Two-dimensional H₂⁺ at a bond length of 5, odd in x: finding a lower bound with a short, complete proof

An electron moves in the xz plane around two fixed nuclei on the z axis: A, of charge 1, at z = −2.5, and B, of charge 1, at z = 2.5. Its distances are a from A and b from B. E is the lowest level that is odd in x. In atomic units, without the constant Coulomb energy between A and B,
  H = −∇²/2 + V, with V = −1/a − 1/b.
A large variational calculation gives E ≈ −0.448349 (computed), and the continuum for this symmetry starts at 0. The task is to prove a lower bound without a basis set.

The configurations are |a − b| ≤ 5 ≤ a + b. Let c = (a² + b² − 25)/(2ab), the cosine of the angle between the directions to A and B. The lowest state is unique and has no nodes beyond those that its symmetry forces, so it is χ times a function of a and b that is symmetric in a and b, where χ = x. As ∇²χ = 0, ∇²(χf) = χΔf, where Δf = ∇²f + 2∇χ·∇f/χ. Then
  |∇a|² = 1, |∇b|² = 1, ∇a·∇b = c, Δa = 3/a, Δb = 3/b.

The local energy of φ = χ exp(−S) is
  W = Hφ/φ = V + ΔS/2 − |∇S|²/2.
For any state ψ of this form, integration by parts gives ⟨ψ|H − W|ψ⟩ = ∫|∇ψ − ψ∇φ/φ|²/2 ≥ 0, so E ≥ inf W (Barta's inequality). Here S must be finite inside the region. It may have cusps, but no kink across a line, which would add a delta function to W. To be checked by hand, the proof must be short, so allow at most 20 terms in the numerator of W minus a constant, as one fraction in a and b. Limits are for ε → 0⁺. Proved bounds are rounded outwards.

A beam search adds simple terms to S one at a time, within that limit, with constants sized from the variational calculation. At each step it keeps up to three forms of S, judged by their gap to the computed E and the length of the numerator, and in all it tries about 12. The steps below retrace the winning form, and show in hindsight that all but the last fall short of the final bound. Each new term is compared with others that are picked afterwards, from those that do clearly worse, or from the best few of those that are too long for the search.

Start with S = α(a + b), for which
  W = (3α − 2)/(2a) + (3α − 2)/(2b) − α² − α²c.
A search over simple configurations finds one that bounds inf W from above.
  At a = 6, b = 1 (on the axis, on the side of B), W is W₁ = −2α² + 7α/4 − 7/6.
So inf W ≤ W₁ = −301/384 − (16α − 7)²/128. Whatever the coefficients, that is at most −0.78.

Some candidates for a term βf, with all the coefficients optimized (computed):
  f | terms in the numerator | best β | inf W
  ln(5 + a + b) | 10 | no gain (meaning under about 1% of what is left to gain)
  b/(2 + a) + a/(2 + b) | 52 | −0.71 | −0.54
  a² + b² | 12 | no gain
  ln(10 + ab) | 20 | 2.1 | −0.54
  (a − b)² | 11 | −0.030 | −0.46
The winning form has f = (a − b)², for which Δf = 16 − 6a/b − 6b/a − 4c, so that S = α(a + b) + β(a − b)².
The optimum has α ≈ 0.425 and β ≈ −0.0305. To leave room to round the coefficients, aim for E ≥ −0.466.

Round the coefficients to fractions one at a time, optimizing the rest again. Repeat with larger denominators, and keep the shortest proof found. With S = 21(a + b)/50 − 3(a − b)²/100,
  ∂S/∂a = 21/50 − 3(a − b)/50
  ∂S/∂b = 21/50 + 3(a − b)/50
  ΔS = 63/(50a) + 63/(50b) − 12/25 + 9a/(50b) + 9b/(50a) + 3c/25
Multiply W + 0.466 by D = 5000ab, which is positive, one part at a time:
  D(V + 0.466) = −5000a − 5000b + 2330ab
  DΔS/2 = −3750 + 3150a + 3150b + 600a² − 1200ab + 600b²
  D|∇S|²/2 = 9ab(7 − a + b)² + 9(7 + a − b)(7 − a + b)(−25 + a² + b²) + 9ab(7 + a − b)²
    = −11025 + 666a² + 432ab + 666b² − 9a⁴ + 36a³b − 54a²b² + 36ab³ − 9b⁴
  N = D(W + 0.466) = 7275 − 1850a − 1850b − 66a² + 698ab − 66b² + 9a⁴ − 36a³b + 54a²b² − 36ab³ + 9b⁴
W is lowest near a = 5, b = 1.6, so try simple squares, including some that are small there, along with factors that can't be negative in any configuration, and choose among them by linear programming:
  N = 9(23 − 2a² + 4ab − 2b²)²/4 + 31(13 − 2a − 2b)² + 17(7 − a − b)² + 51/4 + 2ab
In the final forms, every term is a product of squares and of factors that are nonnegative in the allowed ranges, so W ≥ −0.466 everywhere, and E ≥ −0.466.